Weighted clusters for the spin-1/2 XY model on the triangular kagome lattice with centred dodecagons, J = (−1, −1, −1, −1), Δ = 0

Spins 1/2 sit on the infinite triangular kagome lattice with centred dodecagons. Its 2D cell has ten sites (A, B1 to B3, C1 to C6), and C4(−1,1) is C4 shifted by (−1,1) cells. Each cell's 30 bonds form four symmetry classes:
class 1, J₁ = −1: B1–C1, B1–C2, B1–C3, B1–C4, B2–C1, B2–C4(−1,1), B2–C5, B2–C6(−1,1), B3–C2(0,−1), B3–C3, B3–C5(0,−1), B3–C6 (making a connected net)
class 2, J₂ = −1: C1–C2, C1–C5, C2–C5, C3–C4, C3–C6, C4–C6 (making triangles)
class 3, J₃ = −1: A–B1, A–B1(−1,0), A–B2, A–B2(0,−1), A–B3, A–B3(−1,1) (spokes, making a connected net)
class 4, J₄ = −1: A–C1, A–C2(−1,0), A–C3, A–C4(−1,0), A–C5(0,−1), A–C6(−1,1) (spokes, making six-arm stars)
H = Σ J (SˣᵢSˣⱼ + SʸᵢSʸⱼ + Δ SᶻᵢSᶻⱼ) counts each bond once, with Δ = 0 and ħ = 1. Bound the ground-state energy per site, e.

Bounds are rounded outwards (lower ones down, upper ones up). Gaps and percentages come from the printed numbers.

Let t₁, t₂, t₃, t₄ be the means of ⟨SˣSˣ + SʸSʸ⟩ over each class and z₁, z₂, z₃, z₄ those of ⟨SᶻSᶻ⟩ over each class. Then e = −1.2 t₁ − 0.6 t₂ − 0.6 t₃ − 0.6 t₄. One bond splits by its total Sᶻ, with levels −0.5, 0.5, 0. Term by term, e ≥ −3 × 0.5 = −1.5000.

Any state bounds e from above. These repeat a unit along the given cell vectors, perhaps with commuting or disjoint gates on top, so that interval arithmetic can evaluate them on the infinite lattice.
optimized unit | repeated by | e ≤
ten unentangled spins | (1,0) (0,1) | −0.75 + 10⁻⁶
ten spins with 30 commuting gates exp(−iθSᶻSᶻ), one a bond, in local axes | (1,0) (0,1) | −0.7929
one 16-site and one 4-site cluster | (1,0) (1,−2) | −0.7811
one 16-site and one 4-site cluster joined by four 4-site gates | (1,0) (1,−2) | −0.7908

For Anderson's cluster bound, spread one cell's total couplings, −12 for t₁, −6 for t₂, −6 for t₃, −6 for t₄, 0 for z₁, 0 for z₂, 0 for z₃ and 0 for z₄, over the matching terms in a cluster, to make an operator W. Averaged over its symmetry copies, ⟨W⟩ = 10e in the ground state, so e ≥ λ/10 for its lowest eigenvalue λ. The weights can be tuned, and other terms added with weights that cancel over equivalent places, since neither changes that average. These are six of 50 clusters tried with tuned weights, each the best trade-off of bound and simplicity in its size range, except V, picked as a weaker contrast:
I, C1 with its five neighbours: C1, A, B1, B2, C2, C5
II, a triangle with five of its seven neighbours: B1, C1, C2, C5, A, A(1,0), C3, C4
III, a class-2 triangle with five of its six neighbours and two further sites: C1, C2, C5, B1, B2, B3(0,1), A, A(1,0), C3, C4
IV, a triangle with its seven neighbours and two further sites: B1, C1, C2, C5, B2, B3(0,1), A, A(1,0), C3, C4, C6(0,1), C6(−1,1)
V, a class-3 hexagon with six of its 30 neighbours: A, B1, A(1,0), B3(0,1), A(0,1), B2, C3, C4, C3(0,1), C6(0,1), C4(−1,1), C6(−1,1)
VI, C1 with its five neighbours and eight further sites: C1, A, C2, C5, B3(0,1), C4(−1,0), B1, B2, A(1,0), A(0,1), C3, C6(−1,1), C4, C4(−1,1)

The table has certified lower bounds on e, with the number of free weights in brackets. The gap is from a row's best bound to the best trial state's energy, relative to that energy's magnitude, 0.7929.
cluster | sites | bonds by class | equal weights | tuned weights | added pair terms | added four-site terms | gap | seconds
I | 6 | 4+3+2+1 | −0.9317 | −0.9041 (4) | none free | −0.9041 (7) | 14% | 0.3
II | 8 | 4+4+2+4 | −0.8782 | −0.8732 (8) | −0.8712 (12) | −0.8710 (95) | 9.8% | 1
III | 10 | 8+4+4+4 | −0.8694 | −0.8537 (14) | −0.8510 (22) | not run | 7.3% | 1
IV | 12 | 10+4+4+6 | −0.8598 | −0.8427 (18) | −0.8402 (36) | not run | 6.0% | 5
V | 12 | 6+3+6+6 | −0.9015 | none free | none free | not run | 14% | 0.3
VI | 14 | 10+5+6+8 | −0.8495 | −0.8350 (24) | −0.8329 (54) | not run | 5.0% | 27
On VI, tuned weights close 26% of the gap from −0.8495 and added pair terms 3.7%. The 10 sites of III beat the 12 of V by 0.0505.

Number the sites of II from 1 to 8. Each row's terms share its weight evenly.
for | terms | equal weight | mean in a ground state of that W | tuned weight
t₁ | 1–2, 1–3 | −6 | 0.277 | −10.96
t₁ | 1–7, 1–8 | −6 | 0.287 | −1.04
t₂ | 2–3 | −1.5 | 0.284 | −2.1
t₂ | 2–4, 3–4 | −3 | 0.319 | −4.1
t₂ | 7–8 | −1.5 | 0.310 | 0.2
t₃ | 1–5, 1–6 | −6 | 0.288 | −6
t₄ | 2–5, 3–6 | −3 | 0.293 | −6.19
t₄ | 5–7, 6–8 | −3 | 0.313 | 0.19
z₁ | 1–2, 1–3 | 0 | −0.037 | −4.57
z₁ | 1–7, 1–8 | 0 | −0.042 | 4.57
z₂ | 2–3 | 0 | −0.038 | 0.73
z₂ | 2–4, 3–4 | 0 | −0.073 | −0.79
z₂ | 7–8 | 0 | −0.066 | 0.06
z₃ | 1–5, 1–6 | 0 | −0.042 | 0
z₄ | 2–5, 3–6 | 0 | −0.053 | −1.79
z₄ | 5–7, 6–8 | 0 | −0.068 | 1.79
Equal weights let t₂ be 0.284 on 2–3 but 0.319 on the equivalent 2–4. Tuning gives these two terms the weights −2.10 and −2.05, and both means become 0.292 in a mixture of the tuned W's lowest states. For total Sᶻ = 0, 1, 2, 3, 4, W's lowest levels are −8.7313, −8.7320, −7.7727, −5.1931, 0.0000. With these rounded weights, interval Cholesky factorization proves W ≥ −8.7321, so e ≥ −0.8733. The table's −0.8732 comes from a separate certificate, with the weights tuned to seven decimals.

That optimum still tells apart operators that the lattice makes equivalent. Added terms equalize the set below, the best of up to four tried, using two of the four further free weights.
added terms | mean beforehand | weight
SˣSˣ + SʸSʸ on 2–6, 3–5 | 0.261 | −3.7
SˣSˣ + SʸSʸ on 4–5, 4–6 | 0.271 | 3.2
SˣSˣ + SʸSʸ on 5–8, 6–7 | 0.262 | 0.5
The 16 earlier weights are now −5.6, −6.4, 4.5, −12, 1.5, −6, −5.4, −0.6, 2.6, −2.6, 8.4, −9.7, 1.3, 0, −0.4, 0.4. With this rounding, W ≥ −8.7135, so e ≥ −0.8714, a gain of 0.0019. The table's −0.8712 comes from a separate certificate, with all twelve free weights tuned to seven decimals.

The best lower bound is the table's entry for VI with added pair terms, whose certificate isn't printed. So −0.8329 ≤ e ≤ −0.7929, which is 0.0429 to 0.0829 below the unentangled state's −0.75. Quantum Monte Carlo on 1000 sites at temperature 1/40 gives an uncertified −0.7999 ± 0.0002, 83% of the way from the lower bound to the upper.
uncertified mean | optimum of cluster VI | best trial state | difference × coefficient in e
t₁ | 0.2737 | 0.2686 | 0.0061
t₂ | 0.2895 | 0.2771 | 0.0074
t₃ | 0.2784 | 0.2538 | 0.0148
t₄ | 0.2728 | 0.2536 | 0.0115
z₁ | −0.0321 | −0.0287 | 0.0000
z₂ | −0.0436 | −0.0329 | 0.0000
z₃ | −0.0359 | −0.0158 | 0.0000
z₄ | −0.0310 | −0.0168 | 0.0000
The last column adds up to 0.0398, which differs from cluster VI's gap of 0.0400 owing to rounding.

Retuning cluster IV, without added terms, at other values of Δ gives these bounds, beside some of its uncertified means:
Δ | e ≥ | z₁ | z₂ | z₃ | z₄
−0.6 | −0.9171 | −0.04 | −0.05 | −0.05 | −0.04
−0.4 | −0.8910 | −0.04 | −0.05 | −0.04 | −0.04
−0.2 | −0.8662 | −0.04 | −0.05 | −0.04 | −0.04
0.2 | −0.8207 | −0.03 | −0.04 | −0.04 | −0.03
0.4 | −0.8003 | −0.03 | −0.04 | −0.03 | −0.03
0.8 | −0.7648 | −0.03 | −0.03 | −0.03 | −0.03
Used as a trial state at another Δ, the original ground state has energy e + (−1.2 z₁ − 0.6 z₂ − 0.6 z₃ − 0.6 z₄)(Δ), which can't be below that row's bound. Since e ≤ −0.7929, Δ = 0.8 gives 1.2 z₁ + 0.6 z₂ + 0.6 z₃ + 0.6 z₄ ≤ (−0.7648 + 0.7929)/(−0.8) ≤ −0.035 and Δ = −0.6 gives 1.2 z₁ + 0.6 z₂ + 0.6 z₃ + 0.6 z₄ ≥ (−0.9171 + 0.7929)/0.6 ≥ −0.207.